First stop band for sound in a laminate of two layers

Longitudinal waves cross an infinite laminate of period 1, obeying −(p u′)′ = λ w u with λ = (2πν)². Its layers have thicknesses d = 0.9 and 0.1, moduli p = 50 and 10, and densities w = 8 and 8. Bound the frequencies ν₁ and ν₂ at the edges of the first gap.

Bounds are rounded outwards (lower ones down, upper ones up). Percentages come from the printed numbers, and those after “at least” are rounded down.

The edges are the two lowest antiperiodic eigenvalues λⱼ = 1/xⱼ, and by Hadamard's theorem the period's transfer matrix has (2 + tr T)/4 = Π(1 − λxⱼ). A layer with r = d/p, m = wd and φ² = λrm multiplies (u, pu′) by [[cos φ, r sin φ/φ], [−λm sin φ/φ, cos φ]]. The running product T is a power series with exact rational coefficients, shown here cut short and rounded:

through layer | r | m | T₁₁ | T₁₂ | T₂₁ | T₂₂
1 | 0.018 | 7.2 | 1 − 0.0648λ + 0.00069984λ² | 0.018 − 0.0003888λ | −7.2λ + 0.15552λ² | 1 − 0.0648λ + 0.00069984λ²
2 | 0.01 | 0.8 | 1 − 0.1408λ + 0.0026129λ² | 0.028 − 0.0011221λ | −8λ + 0.23723λ² | 1 − 0.0832λ + 0.0012919λ²

The full, unrounded product has
(2 + tr T)/4 ≈ 1 − 0.056 λ + 0.000976213 λ² − 6.65500×10⁻⁶ λ³ + 2.41124×10⁻⁸ λ⁴ − 5.42057×10⁻¹¹ λ⁵ + …

The xⱼ are the Green's operator's eigenvalues, all positive, and Newton's identities give its traces sₙ = Σ xⱼⁿ:
s₁ = Σr Σm/4 = 0.028×8/4 = 0.056
s₂ ≈ 0.056 s₁ − 0.000976213 × 2 ≈ 0.00118357
s₃ ≈ 0.056 s₂ − 0.000976213 s₁ + 6.65500×10⁻⁶ × 3 ≈ 3.15770×10⁻⁵
s₄ ≈ 0.056 s₃ − 0.000976213 s₂ + 6.65500×10⁻⁶ s₁ − 2.41124×10⁻⁸ × 4 ≈ 8.89126×10⁻⁷
s₅ ≈ 0.056 s₄ − 0.000976213 s₃ + 6.65500×10⁻⁶ s₂ − 2.41124×10⁻⁸ s₁ + 5.42057×10⁻¹¹ × 5 ≈ 2.57626×10⁻⁸

Since x₁ ≤ s₁, ν₁ ≥ 0.672 (Lyapunov, Krein). The ratio sₙ/sₙ₋₁ bounds x₁ from below, being a weighted mean of the xⱼ. Likewise the roots of (s₃ − xs₂)(s₅ − xs₄) = (s₄ − xs₃)² are Ritz values, and bound x₁ and x₂ from below. From these s₂ to s₅, x² − 0.043738x + 0.00041568 ≈ 0, so x₁ ≥ 0.029779 and x₂ ≥ 0.0139. Each leaves less of s₅ for the other: x₁⁵ + x₂⁵ ≤ s₅, with x₂ ≤ x₁, gives x₁ ≤ 0.030230 and x₂ ≤ 0.0188. The exact traces confirm all four. Without rounding, in terms of ν = 1/(2π√x), and ending at other traces, against a true gap of about 0.32805 (uncertified, from the roots of 2 + tr T):

last trace | ν₁ | ν₂ | share of the gap proved
1 | ≥ 0.672 | ≥ 0.951 | none
2 | [0.858, 1.095] | ≥ 1.02 | none
3 | [0.895, 0.975] | ≥ 1.04 | 19.8%
4 | [0.908, 0.943] | [1.07, 2.20] | 38.7%
5 | [0.9154, 0.9223] | [1.16, 1.35] | 72.5%
6 | [0.91750, 0.91816] | [1.226, 1.260] | 93.8%
7 | [0.917718, 0.917772] | [1.2425, 1.2478] | 99.0%
8 | [0.9177367, 0.9177411] | [1.24529, 1.24608] | 99.8%
9 | [0.9177381, 0.9177386] | [1.24571, 1.24583] | 99.98%

Nine traces take 8 ms and forbid 0.9177386 < ν < 1.24571, a band 30% as wide as its central frequency. By their upper bounds, the two edges supply at least 53% and 29% of s₁, and 86% and 13% of s₃. The travel time is Σ√(rm) ≈ 0.360 + 0.0894, so Bragg's condition gives ν ≈ 1.11, inside the gap.